7 repelling beads joined by 9 springs

Classical beads a to g move in three dimensions. Each of the springs ab, ad, bc, be, bf, cd, cf, cg, de has the energy r²/2, and each of the 21 pairs of beads adds 1/r, r being their distance. Springs can cross. Enclose the lowest energy E₀.

Bounds are rounded outwards (lower ones down, upper ones up), the best c down, and energies in other dimensions up. Gaps come from the printed bounds.

For any w > 0, 1/r ≥ m(w) − wr²/2 with m = (3/2)w^(1/3), and equality at w = 1/r³. Giving each pair a weight w leaves Σ m(w) plus a quadratic form in the positions, with the matrix Ω = L − L(w), where L is the springs' graph Laplacian and L(w) that of the weights. So Ω ⪰ 0 proves E₀ ≥ Σ m(w).

Equal weights. The degrees are 2, 4, 4, 3, 2, 2, 1, and det(λ − L) = λ(λ − 2)(λ² − 6λ + 7)(λ³ − 10λ² + 27λ − 16). Its lowest nonzero root, 0.8226, must cover the eigenvalue 7w of L(w), so w = 0.1175 (rounded down) and E₀ ≥ 15.42.

Paths. There are 9, 10, 2 pairs at graph distances D = 1, 2, 3. Try w = c/D³. By Cauchy–Schwarz a pair's r² is at most D times the sum of r² along a shortest path, so it loads each spring there by c/D², shared equally among such paths. The loads, divided by c, are
cg: 1 + 3/4 + 2/9 = 1.9722
cd: 1 + (10/3)/4 + 1/9 = 1.9444
bc: 1 + (7/3)/4 + 1/9 = 1.6944
ab be: 1 + (7/3)/4 + (1/2)/9 = 1.6389
bf cf: 1 + 2/4 = 1.5
ad de: 1 + (4/3)/4 + (1/2)/9 = 1.3889
Loads up to 1 keep Ω ⪰ 0, so c ≈ 0.5070. The unrounded c gives m ≈ 1.1961, 0.5981, 0.3987 and E₀ ≥ 17.54. Testing Ω directly allows c = 0.6041, for 18.59.

Free weights. E is convex in the Gram matrix of the beads, so its minimum in 6 dimensions is easy to find, and its unrounded distances give the best w, here rounded down.
pairs | D | r | w | m
ab be | 1 | 1.235 | 0.531 | 1.21466
ad de | 1 | 1.139 | 0.676 | 1.31646
bc | 1 | 1.194 | 0.587 | 1.25595
bf | 1 | 1.131 | 0.691 | 1.32612
cd | 1 | 1.362 | 0.395 | 1.10059
cf | 1 | 1.160 | 0.64 | 1.29266
cg | 1 | 1.303 | 0.451 | 1.15031
ac ce | 2 | 1.905 | 0.144 | 0.78622
ae | 2 | 1.565 | 0.26 | 0.95738
af ef | 2 | 2.216 | 0.0919 | 0.67691
bd | 2 | 1.276 | 0.481 | 1.17528
bg | 2 | 2.492 | 0.0646 | 0.60187
df | 2 | 2.152 | 0.1 | 0.69624
dg | 2 | 2.396 | 0.0726 | 0.62575
fg | 2 | 2.080 | 0.111 | 0.72088
ag eg | 3 | 3.075 | 0.0343 | 0.48737
Ω has the diagonal 0.263, 1.114, 1.639, 0.599, 0.263, 0.274, 0.232, and exact elimination finds only the positive pivots 0.263, 0.277, 1.47, 0.008, 0.002, 0.0009. So E₀ ≥ 19.8662. Weights of 14 digits (<0.01 s) give 19.875028, and with the best of 150 descents in 3D,
19.875028 ≤ E₀ ≤ 19.875029.

Relative to the upper bound, the gap is 22% with equal weights, 12% with paths, 6.5% with the best c and under 0.0001% with free weights. The relaxed optimum spans 3 dimensions (numerically), with Σx² = 7.01, 2.37, 1.22 along its principal axes. The best energies found in 1D (23.2452) and in 2D (20.3430) obey the same bound.